Weighted clusters for a compass-type model on the simplex-decorated diamond lattice, K = (1, 1, 1)

Spins 1/2 with Pauli matrices σ = (X, Y, Z) sit on the infinite diamond lattice with every site replaced by a fully connected group of sites, one for each of its bonds. Its 3D cell has eight sites (A1 to A8), and A4(1,0,0) is A4 shifted by (1,0,0) cells. Each cell's 16 bonds form three symmetry classes:
class 1, K₁ = 1: x-bonds A1–A2, A1–A5, A2–A7, A3–A4, A3–A8, A4–A6, A5–A7, A6–A8 (making squares)
class 2, K₂ = 1: y-bonds A1–A7, A2–A5, A3–A6, A4–A8 (making dimers)
class 3, K₃ = 1: y-bonds A1–A3, A2–A4(1,0,0), A5–A8(0,1,0), A6–A7(0,0,1) (making dimers)
H = Σ K σᵞᵢσᵞⱼ counts each bond once. Here γ is the bond's own axis. Bound the ground-state energy per site, e.

Bounds are rounded outwards (lower ones down, upper ones up). Unless stated otherwise, gaps and percentages come from the printed numbers.

Let k₁, k₂, k₃ be the means of ⟨σᵞσᵞ⟩ over each class. Then e = k₁ + 0.5 k₂ + 0.5 k₃. A site's half of its bonds splits by axis into anticommuting sums, with norms (1, 1) at A1. Their squares add, so e ≥ −√(1² + 1²) ≥ −1.4143.

Any state bounds e from above. These repeat a unit along the given cell vectors, perhaps with commuting or disjoint gates on top, so that interval arithmetic can evaluate them on the infinite lattice.
optimized unit | repeated by | e ≤
eight unentangled spins | (1,0,0) (0,1,0) (0,0,1) | −1 + 10⁻⁶
eight spins with 16 commuting gates exp(−iθSᶻSᶻ), one a bond, in local axes | (1,0,0) (0,1,0) (0,0,1) | −1.1211
one 16-site cluster | (1,0,0) (0,1,2) (0,1,0) | −1.1707
one 16-site cluster joined by four 4-site gates | (1,1,1) (1,−1,0) (0,0,1) | −1.1803

For Anderson's cluster bound, spread one cell's total couplings, 8 for k₁, 4 for k₂ and 4 for k₃, over the matching terms in a cluster, to make an operator W. Averaged over its symmetry copies, ⟨W⟩ = 8e in the ground state, so e ≥ λ/8 for its lowest eigenvalue λ. The weights can be tuned, and other terms added with weights that cancel over equivalent places, since neither changes that average. These are five of 38 clusters tried with tuned weights, each the best trade-off of bound and simplicity in its size range, except III, picked as a weaker contrast:
I, a class-1 bond with its four neighbours: A1, A2, A5, A7, A3, A4(1,0,0)
II, a tetrahedron with its four neighbours: A1, A2, A5, A7, A3, A4(1,0,0), A6(0,0,−1), A8(0,1,0)
III, a class-2 bond with two of its four neighbours and six further sites: A1, A7, A3, A6(0,0,−1), A6, A3(0,0,−1), A4, A8, A4(0,0,−1), A8(0,0,−1)
IV, a triangle with its four neighbours and four further sites: A1, A5, A7, A2, A8(0,1,0), A3, A6(0,0,−1), A4, A4(0,0,−1), A6, A3(0,0,−1)
V, a triangle with its four neighbours and six further sites: A1, A5, A7, A2, A8(0,1,0), A3, A6(0,0,−1), A4, A4(0,0,−1), A6, A3(0,0,−1), A3(0,1,0), A6(0,1,0)

The table has certified lower bounds on e, with the number of free weights in brackets. The gap is from a row's best bound to the best trial state's energy, relative to that energy's magnitude, 1.1803.
cluster | sites | bonds by class | equal weights | tuned weights | added pair terms | added four-site terms | gap | seconds
I | 6 | 4+2+2 | −1.2844 | −1.2704 (2) | −1.2704 (9) | −1.2704 (48) | 7.6% | 0.2
II | 8 | 4+2+4 | −1.2704 | none free | none free | none free | 7.6% | 0.2
III | 10 | 8+5+2 | −1.4125 | −1.3407 (3) | −1.2284 (12) | not run | 4.1% | 0.7
IV | 11 | 8+4+3 | −1.2892 | −1.2491 (6) | −1.2235 (39) | not run | 3.7% | 11
V | 13 | 10+5+3 | −1.2858 | −1.2468 (8) | −1.2228 (60)* | not run | 3.6% | 59
A * marks a search that stopped early. On V, tuned weights close 37% of the gap from −1.2858 and added pair terms 23%.

Number the sites of IV from 1 to 11. Each row's terms share its weight evenly.
for | terms | equal weight | mean in a ground state of that W | tuned weight
k₁ | 1–2, 2–3 | 2 | −0.499 | 4.3
k₁ | 1–4, 3–4 | 2 | −0.603 | 2.3
k₁ | 6–8, 7–9 | 2 | −0.683 | 1.2
k₁ | 8–10, 9–11 | 2 | −0.841 | 0.2
k₂ | 1–3 | 1 | −0.677 | 1.7
k₂ | 2–4 | 1 | −0.677 | 1.7
k₂ | 6–10, 7–11 | 2 | −0.523 | 0.6
k₃ | 1–6, 3–7 | 8/3 | −0.613 | 2.6
k₃ | 2–5 | 4/3 | −0.771 | 1.4
Equal weights let k₁ be −0.841 on 8–10 but −0.499 on the equivalent 1–2. Tuning gives these two terms the weights 0.10 and 2.2, and both means become −0.650 in a mixture of the tuned W's lowest states. With these rounded weights, interval Cholesky factorization proves W ≥ −9.9947, so e ≥ −1.2494. The table's −1.2491 comes from a separate certificate, with the weights tuned to seven decimals.

That optimum still tells apart operators that the lattice makes equivalent. Added terms equalize the sets (a), (b) and (c) in turn, each the best of up to four tried, using six of the 33 further free weights.
set | added terms | mean just before its turn | weight
(a) | X₁X₃ | 0.690 | −3.23
(a) | X₂X₄ | 0.762 | 3.59
(a) | X₆X₁₀, X₇X₁₁ | 0.574 | −0.36
(b) | Y₁Y₇, Y₃Y₆ | 0.468 | 1.21
(b) | Y₁Y₁₀, Y₃Y₁₁ | 0.400 | −1.34
(b) | Y₄Y₅ | 0.531 | 0.13
(c) | Z₁Z₃ | 0.350 | 2.45
(c) | Z₂Z₄ | 0.347 | −2.06
(c) | Z₆Z₁₀, Z₇Z₁₁ | 0.345 | −0.39
The nine earlier weights are now 4.17, 3.66, 0.27, −0.1, 2.75, 2.05, −0.8, 3.8, 0.2. With this rounding, W ≥ −9.7877, so e ≥ −1.2235, a gain of 0.0259. With unrounded weights, the three steps bring 64%, 33% and 3% of the gain.

The best lower bound is the table's entry for V with added pair terms, whose certificate isn't printed. So −1.2228 ≤ e ≤ −1.1803, which is 0.1803 to 0.2228 below the unentangled state's −1. Diagonalizing 16 sites with periods (1,1,1) (1,−1,0) (0,0,1) gives an uncertified −1.2394, which the lower bound rules out for the infinite lattice.
uncertified mean | optimum of cluster V | best trial state | difference × coefficient in e
k₁ | −0.6648 | −0.8265 | −0.1617
k₂ | −0.6133 | −0.4637 | 0.0748
k₃ | −0.5013 | −0.2439 | 0.1287
The last column adds up to 0.0418, which differs from cluster V's gap of 0.0425 as its optimum's means are only approximate.

Retuning cluster IV, without added terms, at other values of K₂ gives these bounds, beside its uncertified means:
K₂ | e ≥ | k₁ | k₂ | k₃
0.25 | −1.0851 | −0.89 | −0.22 | −0.33
0.5 | −1.1223 | −0.83 | −0.37 | −0.39
0.75 | −1.1775 | −0.75 | −0.51 | −0.48
1.25 | −1.3342 | −0.56 | −0.72 | −0.65
1.5 | −1.4292 | −0.48 | −0.79 | −0.72
2 | −1.6378 | −0.36 | −0.87 | −0.81
Used as a trial state at another K₂, the original ground state has energy e + (0.5 k₂)(K₂ − 1), which can't be below that row's bound. Since e ≤ −1.1803, K₂ = 2 gives k₂ ≥ (−1.6378 + 1.1803)/0.5 ≥ −0.915 and K₂ = 0.25 gives k₂ ≤ (−1.0851 + 1.1803)/(−0.375) ≤ −0.253.